Power iteration with two-sided bounds for two electrons on a square with a triangular roof

The bonds ⟨ij⟩ are 1–2, 1–4, 1–5, 2–3, 2–5, 3–4. An up and a down electron hop with amplitude −t, and have energy U on the same site and V on bonded sites. Enclose the lowest eigenvalue E₀ for
  (a) t = 3 on 1–4, 2–3 and 1 elsewhere; U = 2; V = 3
  (b) t = 1 on 1–2 and 2 elsewhere; U = 3; V = 0
  (c) t = 1; U = 4; V = 0

Bounds are rounded outwards (lower ones down, upper ones up). Percentages come from the rounded numbers as printed.

(a) Let ψ depend on the particles' sites, in the order named. No off-diagonal element is positive, so by Perron–Frobenius some ground state is nonnegative and has every symmetry. Up to the site permutation (1 2)(3 4), and exchanging the electrons, the amplitudes (with their weights) are ψ₁ on [1,1] (2), ψ₂ on [1,2] (2), ψ₃ on [1,3] (4), ψ₄ on [1,4] (4), ψ₅ on [1,5] (4), ψ₆ on [3,3] (2), ψ₇ on [3,4] (2), ψ₈ on [3,5] (4), ψ₉ on [5,5] (1). The weight w counts the configurations that share an amplitude. H is symmetric for the squared norm Σ wψ², and ⟨H⟩ = Σ wψ(Hψ)/Σ wψ². On the amplitudes, H acts as
  (Hψ)₁ = 2ψ₁ − 2ψ₂ − 6ψ₄ − 2ψ₅
  (Hψ)₂ = −2ψ₁ + 3ψ₂ − 6ψ₃ − 2ψ₅
  (Hψ)₃ = −3ψ₂ − 2ψ₄ − 3ψ₇ − ψ₈
  (Hψ)₄ = −3ψ₁ − 2ψ₃ + 3ψ₄ − 3ψ₆ − ψ₈
  (Hψ)₅ = −ψ₁ − ψ₂ + 2ψ₅ − 3ψ₈ − ψ₉
  (Hψ)₆ = −6ψ₄ + 2ψ₆ − 2ψ₇
  (Hψ)₇ = −6ψ₃ − 2ψ₆ + 3ψ₇
  (Hψ)₈ = −ψ₃ − ψ₄ − 3ψ₅ − ψ₈
  (Hψ)₉ = −4ψ₅ + 2ψ₉

For any positive ψ, E₀ lies between the least and the greatest ratio Hψ/ψ (Collatz–Wielandt), taken entry by entry. A well-chosen constant minus H amplifies the ground state. Apply 8 − H repeatedly, removing common factors. Each row gives valid bounds, rounded outwards, with the first entry that sets each, and the best are kept:
ψ | Hψ | least ratio | greatest ratio
(1, 1, 1, 1, 1, 1, 1, 1, 1) | (−8, −7, −9, −6, −4, −6, −5, −6, −2) | −9.0000 (ψ₃) | −2.0000 (ψ₉)
(16, 15, 17, 14, 12, 14, 13, 14, 10) | (−106, −113, −126, −96, −59, −82, −91, −81, −28) | −7.5334 (ψ₂) | −2.8000 (ψ₉)
(234, 233, 262, 208, 155, 194, 195, 193, 108) | (−1556, −1651, −1893, −1377, −844, −1250, −1375, −1128, −404) | −7.2252 (ψ₃) | −3.7407 (ψ₉)
The last ψ has ⟨H⟩ = −7086080/1073804 ≤ −6.5990.

Hence −7.2252 ≤ E₀ ≤ −6.5990, a gap of 9.5% of the trial energy's depth below the best unsymmetrized configuration (at 0). Numerically (uncertified) E₀ ≈ −6.7009, so the lower bound has 84% of the slack.

(b) Now
  (Hψ)₁ = 3ψ₁ − 2ψ₂ − 4ψ₄ − 4ψ₅
  (Hψ)₂ = −2ψ₁ − 4ψ₃ − 4ψ₅
  (Hψ)₃ = −2ψ₂ − 3ψ₄ − 2ψ₇ − 2ψ₈
  (Hψ)₄ = −2ψ₁ − 3ψ₃ − 2ψ₆ − 2ψ₈
  (Hψ)₅ = −2ψ₁ − 2ψ₂ − ψ₅ − 2ψ₈ − 2ψ₉
  (Hψ)₆ = −4ψ₄ + 3ψ₆ − 4ψ₇
  (Hψ)₇ = −4ψ₃ − 4ψ₆
  (Hψ)₈ = −2ψ₃ − 2ψ₄ − 2ψ₅ − 2ψ₈
  (Hψ)₉ = −8ψ₅ + 3ψ₉

Apply 4 − H repeatedly:
ψ | Hψ | least ratio | greatest ratio
(1, 1, 1, 1, 1, 1, 1, 1, 1) | (−7, −10, −9, −9, −9, −5, −8, −8, −5) | −10.0000 (ψ₂) | −5.0000 (ψ₆)
(11, 14, 13, 13, 13, 9, 12, 12, 9) | (−99, −126, −115, −103, −105, −73, −88, −102, −77) | −9.0000 (ψ₁) | −7.3333 (ψ₇)
(143, 182, 167, 155, 157, 109, 136, 150, 113) | (−1183, −1582, −1401, −1305, −1333, −837, −1104, −1258, −917) | −8.6924 (ψ₂) | −7.6788 (ψ₆)
The last ψ has ⟨H⟩ = (−338338 − 575848 − 935868 − 809100 − 837124 − 182466 − 300288 − 754800 − 103621)/(40898 + 66248 + 111556 + 96100 + 98596 + 23762 + 36992 + 90000 + 12769) ≤ −8.3849.

Hence −8.6924 ≤ E₀ ≤ −8.3849, a gap of 3.7% of the trial energy's depth below the best unsymmetrized configuration (at 0). Numerically E₀ ≈ −8.3913, so the lower bound has 98% of the slack.

(c) Now
  (Hψ)₁ = 4ψ₁ − 2ψ₂ − 2ψ₄ − 2ψ₅
  (Hψ)₂ = −2ψ₁ − 2ψ₃ − 2ψ₅
  (Hψ)₃ = −ψ₂ − 2ψ₄ − ψ₇ − ψ₈
  (Hψ)₄ = −ψ₁ − 2ψ₃ − ψ₆ − ψ₈
  (Hψ)₅ = −ψ₁ − ψ₂ − ψ₅ − ψ₈ − ψ₉
  (Hψ)₆ = −2ψ₄ + 4ψ₆ − 2ψ₇
  (Hψ)₇ = −2ψ₃ − 2ψ₆
  (Hψ)₈ = −ψ₃ − ψ₄ − ψ₅ − ψ₈
  (Hψ)₉ = −4ψ₅ + 4ψ₉

Apply 4 − H repeatedly:
ψ | Hψ | least ratio | greatest ratio
(1, 1, 1, 1, 1, 1, 1, 1, 1) | (−2, −6, −5, −5, −5, 0, −4, −4, 0) | −6.0000 (ψ₂) | 0.0000 (ψ₆)
(6, 10, 9, 9, 9, 4, 8, 8, 4) | (−32, −48, −44, −36, −37, −18, −26, −35, −20) | −5.3334 (ψ₁) | −3.2500 (ψ₇)
(56, 88, 80, 72, 73, 34, 58, 67, 36) | (−242, −418, −357, −317, −320, −124, −228, −292, −148) | −4.7500 (ψ₂) | −3.6470 (ψ₆)
(466, 770, 677, 605, 612, 260, 460, 560, 292) | (−2110, −3510, −3000, −2640, −2700, −1090, −1874, −2454, −1280) | −4.5585 (ψ₂) | −4.0739 (ψ₇)
The last ψ has ⟨H⟩ = −36655920/8313768 ≤ −4.4090.

Hence −4.5585 ≤ E₀ ≤ −4.4090, a gap of 3.4% of the trial energy's depth below the best unsymmetrized configuration (at 0). Numerically E₀ ≈ −4.4125, so the lower bound has 98% of the slack.